BC₃²²⁺ as an irregular planar cluster: a two-sided bound from Temple's inequality, with the next level bounded by Sturmians

An electron moves around these fixed nuclei, with positions (x, y, z) in bohr:
  1: charge 5 at (−0.01, 0.18, 0)
  2: charge 6 at (0.03, −0.13, 0)
  3: charge 6 at (0.21, 0.03, 0)
  4: charge 6 at (−0.24, 0, 0)
E is the ground-state energy. In atomic units, without the constant repulsion between the nuclei, H = −∇²/2 + V, where V is the sum over the nuclei of −(charge)/(distance from the nucleus). Write Δ for ∇².
A variational calculation with many Gaussians gives E ≈ −84.94 (computed). It guides the search, but the proof does not rely on it. The task is to bound E from both sides, without a basis set. Proved bounds are rounded outwards at each step, and the window comes from the printed bounds.

Let E₁ be the next level among states that are even in z, as the lowest one is. On these states (H − E)(H − E₁) ≥ 0, as no level lies between. For a trial state with mean ⟨H⟩ < E₁ and variance σ² = ⟨H²⟩ − ⟨H⟩², that gives
  ⟨H⟩ − σ²/(E₁ − ⟨H⟩) ≤ E ≤ ⟨H⟩ (Temple's inequality).
E₁ may be replaced by a proved lower bound that is still above ⟨H⟩, but not by a variational estimate, which is too high. So first bound E₁ from below.

Let T = (k² − ∇²)/2. By the Birman–Schwinger principle, H has as many levels below −k²/2 as −kT⁻¹V has eigenvalues above k. For one nucleus of charge Z, that operator's eigenvalues are Z/n, and its eigenfunctions are the Sturmians of shell n, which are hydrogen-like orbitals that all have the exponent k. Keep the shells n ≤ N on each nucleus, and raise its other eigenvalues to Z/(N + 1). In the inner product ⟨f|T|g⟩, that gives
  −kT⁻¹V ≤ C + F,
where the number C is the sum of Z/(N + 1) over the nuclei, and F is the sum of Z(1/n − 1/(N + 1)) times the projection on each shell that is kept. F has finite rank, so its eigenvalues are those of a small matrix of the Sturmians' overlaps. These are polynomials times exponentials, such as (1 + kR) exp(−kR) for two 1s Sturmians a distance R apart. If C plus F's second largest eigenvalue on these states is at most k, then E₁ ≥ −k²/2. Here are the smallest such k, rounded up, as shells are added:
  N | size of the matrix | C | k | F's two largest eigenvalues | −k²/2, rounded down
  1 | 4 | 11.500 | 14.5 | 3.595, 2.978 | −105.2
  2 | 16 | 7.667 | 12 | 6.286, 4.277 | −72.0
  3 | 40 | 5.750 | 11.4 | 8.272, 5.543 | −65.0
At k = 11.4, the condition was verified in interval arithmetic, which proves E₁ ≥ −65.

Terms that are alike share a coefficient, and are written as sums:
  Σ is over all the nuclei
  Σ_A is over nucleus 1
  Σ_B is over nucleus 2
  Σ_D is over nucleus 4
  Σ_K is over the pair (1, 3), 0.27 apart
  Σ_L is over the pair (2, 3), 0.24 apart
  Σ_M is over the pair (1, 2), 0.31 apart
  Σ_N is over the pair (1, 4), 0.29 apart
  Σ_O is over the pair (2, 4), 0.30 apart
  Σ_T is over the triple (1, 2, 3)
Inside a sum, a, b and d are the electron's distances from the first, second and third nucleus. So |∇a| = 1 and Δa = 2/a, and c = ∇a·∇b is the cosine of the angle between the directions to the two nuclei. Also r² = x² + y² + z².

Now take ψ = P, with P a combination of Slater-like functions, so that Hψ = VP − ΔP/2. The variance is the mean square of Hψ/ψ − ⟨H⟩, the deviation of the local energy. The tables of regions show where that is large, but do not steer the search. Each round scans a fixed list of functions, with exponents and constants sized from the variational calculation, skipping any that are nearly combinations of those in use. Of the candidates that do not raise ⟨H⟩ too far, it keeps the one that gives the least σ². The others shown are sampled afterwards, favouring a low σ² or ⟨H⟩ but leaving out near-ties with the one kept. These rounds are only computed, and the last state is then treated rigorously.

Using the computed E, draw an exponent at random near 0.9√(−2E), and round it. Start with equal orbitals on all the nuclei, P = Σ(exp(−12a)).
Then ⟨H⟩ ≈ −77.5 and σ² ≈ 3000. Temple's correction is about 3000/13 ≈ 230.

Round 1. The variance comes from these regions:
  region | probability | share of σ² | mean deviation there
  within 0.1 of nucleus 1 | 9% | 29% | 43
  within 0.1 of nucleus 2 | 10% | 17% | 23
  within 0.1 of nucleus 3 | 10% | 19% | 29
  within 0.1 of nucleus 4 | 8% | 23% | 46
  in between | 61% | 12% | −20
  over 0.3 from every nucleus | 2% | under 0.5% | −14
Some of the candidates have these Laplacians:
  f = Σ_N((a + b)² exp(−6a − 6b)), Δf = Σ_N((4(a + b)/a − 12(a + b)²/a + 4(a + b)/b − 12(a + b)²/b + 4(1 + c) − 48(1 + c)(a + b) + 72(1 + c)(a + b)²) exp(−6a − 6b)).
  f = Σ_B(a² exp(−12a)), Δf = Σ_B((6 − 72a + 144a²) exp(−12a)).
  f = Σ_L(exp(−12a)/(0.2 + b)), Δf = Σ_L((−24/(a(0.2 + b)) + 144/(0.2 + b) − 2/(b(0.2 + b)²) + 24c/(0.2 + b)² + 2/(0.2 + b)³) exp(−12a)).
  f = Σ_K((a − b)² exp(−6a − 6b)), Δf = Σ_K((4(a − b)/a − 12(a − b)²/a − 4(a − b)/b − 12(a − b)²/b + 4(1 − c) + 72(1 + c)(a − b)²) exp(−6a − 6b)).
With the coefficients that minimize σ² for each of the 90 candidates, the results include:
  function | its coefficient | ⟨H⟩ | σ²
  Σ_N((a + b)² exp(−6a − 6b)) | 48 | −76.31 | 384
  Σ_B(a² exp(−12a)) | 120 | −76.48 | 668
  Σ_L(exp(−12a)/(0.2 + b)) | 0.14 | −78.01 | 2930
  Σ_T(exp(−4a − 4b − 4d)) | 22 | −82.97 | 148
  Σ_K((a − b)² exp(−6a − 6b)) | −36 | −79.03 | 2050
Keep Σ_T(exp(−4a − 4b − 4d)). Rounded, P = Σ(exp(−12a)) + 20 Σ_T(exp(−4a − 4b − 4d)).
Then ⟨H⟩ ≈ −83.1 and σ² ≈ 150. Temple's correction is about 150/18 ≈ 8.3.

Round 2. The variance comes from these regions:
  region | probability | share of σ² | mean deviation there
  within 0.1 of nucleus 1 | 7% | 20% | 11
  within 0.1 of nucleus 2 | 9% | 5% | −3
  within 0.1 of nucleus 3 | 11% | 6% | 4
  within 0.1 of nucleus 4 | 1% | 11% | −7
  in between | 70% | 58% | −1
  over 0.3 from every nucleus | 2% | under 0.5% | −5
Some of the candidates have these Laplacians:
  f = Σ_M(ab exp(−6a − 6b)), Δf = Σ_M((2a/b + 2b/a − 12a(2 + c) − 12b(2 + c) + 2c + 72ab(1 + c)) exp(−6a − 6b)).
  f = Σ_N(ab exp(−6a − 6b)), Δf = Σ_N((2a/b + 2b/a − 12a(2 + c) − 12b(2 + c) + 2c + 72ab(1 + c)) exp(−6a − 6b)).
  f = Σ_A(a exp(−12a)), Δf = Σ_A((2/a − 48 + 144a) exp(−12a)).
  f = Σ_M((a + b)² exp(−6a − 6b)), Δf = Σ_M((4(a + b)/a − 12(a + b)²/a + 4(a + b)/b − 12(a + b)²/b + 4(1 + c) − 48(1 + c)(a + b) + 72(1 + c)(a + b)²) exp(−6a − 6b)).
  f = Σ_K((b − a) exp(−12b)), Δf = Σ_K((−2/a + 2/b − 48 + 24a/b − 144a + 144b + 24c) exp(−12b)).
  f = Σ_D(exp(−12a)/(0.2 + a)), Δf = Σ_D((−24/(a(0.2 + a)) + 144/(0.2 + a) − 2/(a(0.2 + a)²) + 24/(0.2 + a)² + 2/(0.2 + a)³) exp(−12a)).
With the coefficients that minimize σ² for each of the 89 candidates, the results include:
  function | its coefficient | ⟨H⟩ | σ²
  Σ_M(ab exp(−6a − 6b)) | 77 | −83.94 | 80.5
  Σ_N(ab exp(−6a − 6b)) | 68 | −83.80 | 82.4
  Σ_A(a exp(−12a)) | 6.8 | −83.34 | 110
  Σ_M((a + b)² exp(−6a − 6b)) | 27 | −83.89 | 73.2
  Σ_K((b − a) exp(−12b)) | −1.5 | −82.84 | 140
  Σ_D(exp(−12a)/(0.2 + a)) | −0.067 | −82.95 | 139
Keep Σ_M((a + b)² exp(−6a − 6b)). Rounded, P = Σ(exp(−12a)) + 14 Σ_T(exp(−4a − 4b − 4d)) + 30 Σ_M((a + b)² exp(−6a − 6b)).
Then ⟨H⟩ ≈ −83.8 and σ² ≈ 74. Temple's correction is about 74/19 ≈ 3.9.

Round 3. The variance comes from these regions:
  region | probability | share of σ² | mean deviation there
  within 0.1 of nucleus 1 | 6% | 9% | 4
  within 0.1 of nucleus 2 | 7% | 15% | −10
  within 0.1 of nucleus 3 | 8% | 5% | −2
  within 0.1 of nucleus 4 | 2% | 11% | −11
  in between | 72% | 49% | within ±0.5
  over 0.3 from every nucleus | 5% | 11% | 13
Some of the candidates have these Laplacians:
  f = Σ_O(exp(−6a − 6b)/(a + b)), Δf = Σ_O((−12/(a(a + b)) − 12/(b(a + b)) + 72(1 + c)/(a + b) − 2/(a(a + b)²) − 2/(b(a + b)²) + 24(1 + c)/(a + b)² + 4(1 + c)/(a + b)³) exp(−6a − 6b)).
  f = Σ_A(a² exp(−20a)), Δf = Σ_A((6 − 120a + 400a²) exp(−20a)).
  f = Σ_N((a − b)² exp(−6a − 6b)), Δf = Σ_N((4(a − b)/a − 12(a − b)²/a − 4(a − b)/b − 12(a − b)²/b + 4(1 − c) + 72(1 + c)(a − b)²) exp(−6a − 6b)).
  f = Σ_M((a − b)² exp(−6a − 6b)), Δf = Σ_M((4(a − b)/a − 12(a − b)²/a − 4(a − b)/b − 12(a − b)²/b + 4(1 − c) + 72(1 + c)(a − b)²) exp(−6a − 6b)).
  f = Σ_A(a exp(−40a)), Δf = Σ_A((2/a − 160 + 1600a) exp(−40a)).
  f = Σ_N(ab exp(−10a − 10b)), Δf = Σ_N((2a/b + 2b/a − 20a(2 + c) − 20b(2 + c) + 2c + 200ab(1 + c)) exp(−10a − 10b)).
With the coefficients that minimize σ² for each of the 88 candidates, the results include:
  function | its coefficient | ⟨H⟩ | σ²
  Σ_O(exp(−6a − 6b)/(a + b)) | 0.86 | −84.34 | 55.1
  Σ_A(a² exp(−20a)) | 52 | −83.89 | 69.4
  Σ_N((a − b)² exp(−6a − 6b)) | −27 | −84.11 | 48.0
  Σ_M((a − b)² exp(−6a − 6b)) | no gain (meaning under about 1%)
  Σ_A(a exp(−40a)) | 2.6 | −83.90 | 71.8
  Σ_K((a − b)² exp(−6a − 6b)) | no gain
  Σ_N(ab exp(−10a − 10b)) | 250 | −84.25 | 42.8
Keep Σ_N(ab exp(−10a − 10b)). Rounded, P = Σ(exp(−12a)) + 10 Σ_T(exp(−4a − 4b − 4d)) + 16 Σ_M((a + b)² exp(−6a − 6b)) + 250 Σ_N(ab exp(−10a − 10b)).
Then ⟨H⟩ ≈ −84.3 and σ² ≈ 43. Temple's correction is about 43/19 ≈ 2.3.

Round 4. The variance comes from these regions:
  region | probability | share of σ² | mean deviation there
  within 0.1 of nucleus 1 | 7% | 9% | 5
  within 0.1 of nucleus 2 | 7% | 15% | −7
  within 0.1 of nucleus 3 | 8% | 6% | 1
  within 0.1 of nucleus 4 | 2% | 13% | −7
  in between | 72% | 51% | within ±0.5
  over 0.3 from every nucleus | 4% | 6% | 8
Some of the candidates have these Laplacians:
  f = Σ_L(exp(−6a − 12b)), Δf = Σ_L((−12/a − 24/b + 180 + 144c) exp(−6a − 12b)).
  f = Σ_A(a exp(−20a)), Δf = Σ_A((2/a − 80 + 400a) exp(−20a)).
  f = Σ_O(exp(−6a − 12b)), Δf = Σ_O((−12/a − 24/b + 180 + 144c) exp(−6a − 12b)).
  f = r² exp(−12√(0.1 + r²)), Δf = (6 + 144r⁴/(0.1 + r²) + 12r⁴/((0.1 + r²)√(0.1 + r²)) − 84r²/√(0.1 + r²)) exp(−12√(0.1 + r²)).
With the coefficients that minimize σ² for each of the 87 candidates, the results include:
  function | its coefficient | ⟨H⟩ | σ²
  Σ_L(exp(−6a − 12b)) | −0.46 | −84.26 | 42.0
  Σ_A(a exp(−20a)) | no gain
  Σ_O(exp(−6a − 12b)) | 2.2 | −84.41 | 34.8
  Σ_O(exp(−6a − 6b)/(a + b)) | 0.65 | −84.59 | 26.7
  r² exp(−12√(0.1 + r²)) | −250 | −84.42 | 31.9
Keep Σ_O(exp(−6a − 6b)/(a + b)). Rounded, P = Σ(exp(−12a)) + 12 Σ_T(exp(−4a − 4b − 4d)) + 20 Σ_M((a + b)² exp(−6a − 6b)) + 270 Σ_N(ab exp(−10a − 10b)) + 0.65 Σ_O(exp(−6a − 6b)/(a + b)).
Then ⟨H⟩ ≈ −84.6 and σ² ≈ 27. Temple's correction is about 27/20 ≈ 1.4.

Round 5. The variance comes from these regions:
  region | probability | share of σ² | mean deviation there
  within 0.1 of nucleus 1 | 6% | 11% | 1
  within 0.1 of nucleus 2 | 8% | 17% | −6
  within 0.1 of nucleus 3 | 7% | 5% | −1.2
  within 0.1 of nucleus 4 | 3% | 8% | −3
  in between | 72% | 48% | 0.3
  over 0.3 from every nucleus | 4% | 11% | 9
Some of the candidates have these Laplacians:
  f = Σ_O(exp(−20a − 20b)), Δf = Σ_O((−40/a − 40/b + 800 + 800c) exp(−20a − 20b)).
  f = Σ_N(exp(−6a − 6b)), Δf = Σ_N((−12/a − 12/b + 72 + 72c) exp(−6a − 6b)).
  f = Σ_O(exp(−10a − 10b)), Δf = Σ_O((−20/a − 20/b + 200 + 200c) exp(−10a − 10b)).
  f = Σ_L(ab exp(−10a − 10b)), Δf = Σ_L((2a/b + 2b/a − 20a(2 + c) − 20b(2 + c) + 2c + 200ab(1 + c)) exp(−10a − 10b)).
With the coefficients that minimize σ² for each of the 86 candidates, the results include:
  function | its coefficient | ⟨H⟩ | σ²
  Σ_O(exp(−20a − 20b)) | −84 | −84.73 | 18.8
  Σ_N(exp(−6a − 6b)) | 1.5 | −84.54 | 23.8
  Σ_A(a exp(−40a)) | no gain
  Σ_O(exp(−10a − 10b)) | −43 | −84.74 | 21.5
  Σ_L(ab exp(−10a − 10b)) | 100 | −84.68 | 20.8
  Σ_N(ab exp(−6a − 6b)) | −20 | −84.61 | 25.4
Keep Σ_O(exp(−20a − 20b)). Rounded, P = Σ(exp(−12a)) + 11 Σ_T(exp(−4a − 4b − 4d)) + 17 Σ_M((a + b)² exp(−6a − 6b)) + 240 Σ_N(ab exp(−10a − 10b)) + 1.4 Σ_O(exp(−6a − 6b)/(a + b)) − 80 Σ_O(exp(−20a − 20b)).
Then ⟨H⟩ ≈ −84.72 and σ² ≈ 19. Temple's correction is about 19/20 ≈ 0.95.

Round 6. The variance comes from these regions:
  region | probability | share of σ² | mean deviation there
  within 0.1 of nucleus 1 | 6% | 13% | 1
  within 0.1 of nucleus 2 | 9% | 11% | −2.8
  within 0.1 of nucleus 3 | 7% | 6% | −1.1
  within 0.1 of nucleus 4 | 3% | 13% | 3
  in between | 72% | 47% | −0.1
  over 0.3 from every nucleus | 3% | 10% | 7
Some of the candidates have these Laplacians:
  f = Σ_L(exp(−6a − 6b)), Δf = Σ_L((−12/a − 12/b + 72 + 72c) exp(−6a − 6b)).
  f = Σ_B(exp(−12a)/(0.2 + a)), Δf = Σ_B((−24/(a(0.2 + a)) + 144/(0.2 + a) − 2/(a(0.2 + a)²) + 24/(0.2 + a)² + 2/(0.2 + a)³) exp(−12a)).
  f = Σ_N(exp(−20a − 20b)), Δf = Σ_N((−40/a − 40/b + 800 + 800c) exp(−20a − 20b)).
  f = Σ_N(a² exp(−12b)), Δf = Σ_N((6 − 24a²/b + 144a² − 48ac) exp(−12b)).
With the coefficients that minimize σ² for each of the 85 candidates, the results include:
  function | its coefficient | ⟨H⟩ | σ²
  Σ_L(exp(−6a − 6b)) | 1.4 | −84.80 | 16.3
  Σ_B(exp(−12a)/(0.2 + a)) | no gain
  Σ_N(exp(−20a − 20b)) | 30 | −84.72 | 15.2
  Σ_N(a² exp(−12b)) | −1.4 | −84.73 | 17.9
Keep Σ_N(exp(−20a − 20b)). Rounded, P = Σ(exp(−12a)) + 12 Σ_T(exp(−4a − 4b − 4d)) + 17 Σ_M((a + b)² exp(−6a − 6b)) + 300 Σ_N(ab exp(−10a − 10b)) + 1.4 Σ_O(exp(−6a − 6b)/(a + b)) − 80 Σ_O(exp(−20a − 20b)) + 30 Σ_N(exp(−20a − 20b)).
Then ⟨H⟩ ≈ −84.72 and σ² ≈ 15. Temple's correction is about 15/20 ≈ 0.75.

Round 7. The variance comes from these regions:
  region | probability | share of σ² | mean deviation there
  within 0.1 of nucleus 1 | 6% | 6% | 1.3
  within 0.1 of nucleus 2 | 8% | 13% | −3.6
  within 0.1 of nucleus 3 | 7% | 8% | −1.4
  within 0.1 of nucleus 4 | 4% | 6% | 2
  in between | 72% | 57% | within ±0.05
  over 0.3 from every nucleus | 3% | 10% | 6
With the coefficients that minimize σ² for each of the 84 candidates, the results include:
  function | its coefficient | ⟨H⟩ | σ²
  Σ_L(exp(−6a − 6b)) | 1.5 | −84.81 | 12.6
  Σ_N(ab exp(−6a − 6b)) | −7.5 | −84.72 | 15.1
  Σ_N((a − b)² exp(−6a − 6b)) | −8.8 | −84.76 | 14.6
  Σ_T(abd exp(−4a − 4b − 4d)) | −130 | −84.75 | 12.3
Keep Σ_T(abd exp(−4a − 4b − 4d)). Rounded, P = Σ(exp(−12a)) + 12 Σ_T(exp(−4a − 4b − 4d)) + 30 Σ_M((a + b)² exp(−6a − 6b)) + 300 Σ_N(ab exp(−10a − 10b)) + 1.5 Σ_O(exp(−6a − 6b)/(a + b)) − 90 Σ_O(exp(−20a − 20b)) + 32 Σ_N(exp(−20a − 20b)) − 130 Σ_T(abd exp(−4a − 4b − 4d)).
Then ⟨H⟩ ≈ −84.74 and σ² ≈ 13. Temple's correction is about 13/20 ≈ 0.65.
One more round still finds a gain, but only seven rounds were planned, so stop here.

For the last state kept, integration with interval arithmetic on boxes, with separate bounds at the nuclei and far away, gives −84.778 ≤ ⟨H⟩ ≤ −84.706 and σ² ≤ 12.8. Temple's correction is at most 12.8/19.7 ≤ 0.650, which proves −85.428 ≤ E ≤ −84.706, a window of 0.72.